Bounds on the spin states of two spin-1 ions joined by two ligands at 80°

The cluster has eight orbitals and 12 electrons, with model parameters in eV:
- ions A and B: orbitals d₁ and d₂ at ε = −1; U = 3, J = 0.5
- ligands L and M: orbitals x and y at ε = −6; U = 3, J = 0.6
Each atom has Σ εᵢnᵢ + U Σ nᵢ↑nᵢ↓, plus Kanamori's (U − 5J/2)nᵢnⱼ − 2J Sᵢ·Sⱼ + J(c†ᵢ↑c†ᵢ↓cⱼ↓cⱼ↑ + h.c.) for each pair of its orbitals. The hopping −t Σσ (c†ᵢσ cⱼσ + h.c.) has t = 0.64 for A(d₁)–L(x) and A(d₁)–M(x); t = −0.64 for B(d₁)–L(x) and B(d₁)–M(x); t = 0.77 for A(d₁)–L(y), B(d₁)–L(y), A(d₁)–M(y) and B(d₁)–M(y).

E(S) is this finite model's lowest energy with total spin S, measured from −25 eV, the rounded minimum without hopping. Which spin is lowest, and how much of the Hilbert space does a proof need?

Bounds are rounded outwards (lower ones down, upper ones up, after a tiny safety margin that can shift even round values). Unless stated otherwise, differences and percentages come from the printed numbers.

Write n(s) for an atom with n electrons and spin s. The atomic multiplets used below are
- A and B: 1(1/2) at −1; 2(1) at −0.5; 2(0) at 0.5; 3(1/2) at 3.5
- L and M: 2(1) at −10.8; 2(0) at −9.6 and −8.4; 3(1/2) at −12; 4(0) at −12

Sort the states of spin S into classes by the multiplet on each atom, merging classes that differ by a symmetry of the bond pattern. If a state's parts have lengths xₖ, then ⟨H⟩ ≥ Σ fₖxₖ² − 2Σ τₖₗxₖxₗ, where fₖ is class k's atomic energy and τₖₗ, for l < k, is the norm of the hopping between two classes. So this comparison matrix's lowest eigenvalue bounds E(S) from below. H also conserves the parity of the electron count in each of {A(d₁), L(x), L(y), M(x), M(y), B(d₁)}, A(d₂) and B(d₂), so each parity sector can have its own matrix, and E(S) is at least the least of their bounds. Numerically a lowest state lies in (even, odd, odd) for S = 0, 1 and 2. There the matrix has nine classes for S = 0, nine classes for S = 1 and four classes for S = 2.

class | A L M B | f | τ to earlier rows, S = 0 | τ to earlier rows, S = 1 | τ to earlier rows, S = 2 | x² at the bound, S = 0 | true weight
1 | 2(1) 4(0) 4(0) 2(1) | 0 | – | – | – | 0.725 | 0.824
2 | 2(1) 4(0) 4(0) 2(0) | 1 | no such state | – | no such state | – | –
3 | 2(0) 4(0) 4(0) 2(0) | 2 | – | no such state | no such state | 0.004 | <10⁻⁵
4 | 3(1/2) 4(0) 4(0) 1(1/2) | 3.5 | – | – | no such state | 0.037 | 0.002
5 | 3(1/2) 4(0) 3(1/2) 2(1) | 4 | 2.00 to 1, 1.73 to 4 | 2.00 to 1, 1.42 to 2, 1.73 to 4 | 2.00 to 1 | 0.210 | 0.167
6 | 3(1/2) 4(0) 3(1/2) 2(0) | 5 | 2.00 to 3, 1.00 to 4 | 1.42 to 2, 1.00 to 4 | no such state | 0.009 | 0.0001
7 | 3(1/2) 3(1/2) 3(1/2) 3(1/2) | 8 | 1.45 to 5, 1.45 to 6 | 1.49 to 5, 1.24 to 6 | 1.54 to 5 | 0.008 | 0.004
8 | 3(1/2) 4(0) 2(1) 3(1/2) | 9.2 | 0.708 to 5, 1.23 to 6 | 1.23 to 5, 1.00 to 6 | 1.42 to 5 | 0.002 | 0.0008
9 | 3(1/2) 4(0) 2(0) 3(1/2) | 10.4 | 1.23 to 5, 0.708 to 6 | 1.23 to 5, 0.708 to 6 | no such state | 0.003 | 0.002
10 | 3(1/2) 4(0) 2(0) 3(1/2) | 11.6 | 1.23 to 5, 0.708 to 6 | 1.23 to 5, 0.708 to 6 | no such state | 0.002 | 0.00009

With their entries unrounded, the matrices' lowest eigenvalues are at least −1.0778, −1.4178 and −0.9035. Next, keep all states below a cut in f. Alone they give an upper bound. Keeping their coupling to the rest, whose own block is replaced by floors from its comparison matrix, gives a lower bound. For S = 0 the cuts keep 1, 5, 66, 146 and 284 of 336 states. The last row is a verified diagonalization, and the others took 1.4 s in all.

method | E(0) | E(1) | E(2)
classes by charge alone | ≥ −2.0110 | ≥ −1.6268 | ≥ −0.9589
classes by multiplet | ≥ −1.2845 | ≥ −1.8689 | ≥ −0.9589
classes by multiplet and parity | ≥ −1.0778 | ≥ −1.4178 | ≥ −0.9035
cut at 1 eV | [−1.078, 0.001] | [−1.418, 0.001] | [−0.904, 0.001]
cut at 3 eV | [−1.078, 0.001] | [−1.418, 0.001] | [−0.904, 0.001]
cut at 6 eV | [−0.9006, −0.8343] | [−0.8986, −0.8329] | [−0.8945, −0.8301]
cut at 10 eV | [−0.9006, −0.8777] | [−0.8986, −0.8834] | [−0.8945, −0.8944]
cut at 16 eV | [−0.9006, −0.9005] | [−0.8986, −0.8985] | [−0.8945, −0.8944]
all states | [−0.90053, −0.90052] | [−0.89851, −0.89850] | [−0.89442, −0.89441]

For S = 0 the multiplet bound in the sector shown misses the last row's upper end by 0.17728 eV, or 20% of |E(0)|, which measures the gain from hopping. Making the true state's couplings between classes all negative accounts for <0.1% of the unrounded slack; that part is interference around loops of classes. Finer classes needn't help: for S = 1, splitting the charge classes by multiplet lowers the bound. The ground state is a singlet, and the triplet is 2.01 to 2.03 meV higher. Given its upper bound, the rows down to the cut at 6 eV already exclude the other spins shown. Comparing the bounds by multiplet and parity with each other would wrongly favour S = 1. Successive intervals from S = 0 are in the ratio 1 : 2.02, where a Heisenberg coupling gives 1 : 2 and pure double exchange gives equal ones.

With every hopping scaled, the bound by multiplet and parity and a numerical eigenvector give these brackets.

factor | E(0) | E(1) | E(2) | width/|E(0)|
0.25 | [−0.06309, −0.06215] | [−0.0653, −0.0621] | [−0.06219, −0.06212] | 1.5%
0.5 | [−0.257, −0.243] | [−0.291, −0.242] | [−0.24342, −0.24259] | 5.8%
1.5 | [−2.455, −1.839] | [−3.262, −1.831] | [−1.844, −1.815] | 33%
2 | [−4.868, −3.772] | [−5.873, −3.392] | [−2.955, −2.897] | 29%